Relaxation rate of a facilitated spin chain with additive rates

In equilibrium the sites of an infinite chain independently hold 0 or 1, with probabilities 1/2 and 1/2. Site i is redrawn at a rate equal to the number of the sets {i − 2, i − 1}, {i − 2, i + 1}, {i − 1, i + 2} and {i + 1, i + 2} that hold only 1's. Bound the generator's gap Δ.

All bounds are rounded outwards (lower ones down, upper ones up). The percentage width comes from the printed bounds.

Minus the generator is H = Σhᵢ, where hᵢ = g(1 − average over site i), and the rate g depends on the context, which is written with a dot for that site. A site with 11 on its right is always mobile, so that string can spread to free any site, and only constants are invariant.

On 2 free sites (in parentheses) between fixed ones, the slowest blocks of H are
00(00,01,10,11)11 (and 1 more with this spectrum): [[1,−1,0,0], [−1,2,0,−1], [0,0,2,−2], [0,−1,−2,3]]/2, characteristic polynomial x(4x³ − 16x² + 17x − 4), eigenvalues 0, 0.329, 1.26, 2.41
00(01,11)10 (and 3 more with this spectrum): [[1,−1], [−1,1]]/2, eigenvalues 0, 1
01(00,01,10,11)10: [[2,−1,−1,0], [−1,3,0,−2], [−1,0,3,−2], [0,−2,−2,4]]/2, characteristic polynomial x(2x − 3)(2x² − 9x + 8), eigenvalues 0, (9 − √17)/4, 3/2, (9 + √17)/4
01(00,01,10,11)11 (and 1 more with this spectrum): [[3,−2,−1,0], [−2,4,0,−2], [−1,0,5,−4], [0,−2,−4,6]]/2, characteristic polynomial x(2x³ − 18x² + 47x − 36), eigenvalues 0, 1.40, 2.54, 5.06
10(00,01,10,11)11 (and 1 more with this spectrum): [[1,−1,0,0], [−1,3,0,−2], [0,0,2,−2], [0,−2,−2,4]]/2, characteristic polynomial x(2x³ − 10x² + 13x − 4), eigenvalues 0, 0.449, 1.43, 3.12
10(01,10,11)01: [[1,0,−1], [0,1,−1], [−1,−1,2]]/2, eigenvalues 0, 1/2, 3/2

On 3 free sites, the slowest blocks of H are
00(000,001,010,011,100,101,110,111)11 (and 1 more with this spectrum): [[1,−1,0,0,0,0,0,0], [−1,2,0,−1,0,0,0,0], [0,0,2,−2,0,0,0,0], [0,−1,−2,4,0,0,0,−1], [0,0,0,0,3,−2,−1,0], [0,0,0,0,−2,4,0,−2], [0,0,0,0,−1,0,5,−4], [0,0,0,−1,0,−2,−4,7]]/2, characteristic polynomial x(4x⁷ − 56x⁶ + 298x⁵ − 778x⁴ + 1055x³ − 714x² + 206x − 18), eigenvalues 0, 0.150, 0.425, 1.27, 1.49, …
10(000,001,010,011,100,101,110,111)11 (and 1 more with this spectrum): [[1,−1,0,0,0,0,0,0], [−1,2,0,−1,0,0,0,0], [0,0,3,−2,0,0,−1,0], [0,−1,−2,5,0,0,0,−2], [0,0,0,0,3,−2,−1,0], [0,0,0,0,−2,4,0,−2], [0,0,−1,0,−1,0,6,−4], [0,0,0,−2,0,−2,−4,8]]/2, characteristic polynomial x(x − 2)(16x⁶ − 224x⁵ + 1128x⁴ − 2592x³ + 2777x² − 1250x + 160), eigenvalues 0, 0.205, 0.771, 1.31, 2, …

Upper bounds. A test function Σₓe^(ikx)uₓ gives Δ ≤ f/S, its Dirichlet form over its variance, per site. Below, [w] is 1 where the string w occurs and 0 elsewhere. For u = [000000] at k = 0, f sums probability × rate × |change|² over one direction of each move that contributes: 00000(1→0)11 1/256 × 1/2 × 1; 11(1→0)00000 1/256 × 1/2 × 1. S is the Fourier sum of the covariances at all distances. The best few distinct bounds from each length of string, with k the best multiple of π/2 or π/3 for each u:
u | mean | covariance at distance 0, 1, … | k | S | f | Δ ≤
[0] | 1/2 | 1/4 | 0 | 1/4 | 1/4 | 1
[00] | 1/4 | 3/16, 1/16 | 0 | 5/16 | 1/8 | 2/5
[01] | 1/4 | 3/16, −1/16 | π | 5/16 | 3/8 | 6/5
[000] | 1/8 | 7/64, 3/64, 1/64 | 0 | 15/64 | 1/32 | 2/15
[010] | 1/8 | 7/64, −1/64, 1/64 | π | 11/64 | 3/32 | 6/11
[0000] | 1/16 | 15/256, 7/256, 3/256, 1/256 | 0 | 37/256 | 1/64 | 4/37
[00000] | 1/32 | 31/1024, 15/1024, 7/1024, 3/1024, … | 0 | 83/1024 | 1/128 | 8/83
[000000] | 1/64 | 63/4096, 31/4096, 15/4096, 7/4096, … | 0 | 177/4096 | 1/256 | 16/177
Optimizing u on 2, 3, 7, 9 sites (2, 4, 64, 256 parameters, 0.5 s) gives Δ ≤ 0.382, 0.131, 0.0628, 0.0534 at k = 0.

Lower bounds. Let εₘ be the least nonzero level of m consecutive terms with the worst fixed boundary. Terms more than 2 apart commute, so their products are ≥ 0, and ‖h‖ ≤ 4. Squaring the block and adding its translates, as Knabe did, then gives Δ ≥ (mεₘ − 2² × 4)/(m − 2), which no length below makes positive. More flexibly, a semidefinite program makes Σᵢⱼhᵢhⱼ/(m − |i − j|) − γΣhᵢ/m + Y⊗1 − 1⊗Y ≥ 0 on the block, where Y acts on the excited states of m − 1 terms, within each class of strings that they connect. Over all translates Y cancels and only distant products are missing, so H² ≥ γH and Δ ≥ γ.
m | largest matrix | εₘ ≥ | that boundary | unknowns in Y | γ | seconds
3 | 8 | 0.1495 | 00…11 | 57 | fails (≈ −0.81) | 0.05
4 | 16 | 0.0871 | 00…11 | 304 | fails (≈ −0.49) | 0.1
5 | 32 | 0.0627 | 00…11 | 1433 | fails (≈ −0.016) | 1
6 | 64 | 0.0488 | 00…11 | 6356 | 0.0000660 | 53
7 | 128 | 0.0407 | 00…11 | – | not run | 0.1
8 | 256 | 0.0355 | 00…11 | – | not run | 0.4

What mattered at m = 6. Each version of that inequality is limited by a worst block state (uncertified), whose products at distance 0, 1, … add up to about the best γ, in units of its energy. With Y = 0 it has 15, 12, 23, 23, 12, 15% of its energy on successive terms (averaged over degenerate states), whereas Y forces equal shares.
version | % of its energy in the leading contexts | products by distance | γ
Y = 0 | 01·11: 22.6, 11·10: 22.6, 00·11: 15.0, 11·00: 15.0, the rest: 24.8 | 1.585, −0.255, −1.877, 0.081, 0.079, 0.003 | none
no products beyond distance 2 | 01·11: 24, 11·10: 24, 01·01: 9, 10·10: 9, the rest: 34 | 1.740, −0.279, −1.750 | none
full | 00·11: 35, 11·00: 35, 01·11: 7, 11·10: 7, the rest: 16 | 1.2085, −0.3305, −0.9208, 0.0243, 0.0173, 0.0014 | 0.0000660

So 0.0000660 ≤ Δ ≤ 0.0534, a width of 99.9% of the upper bound.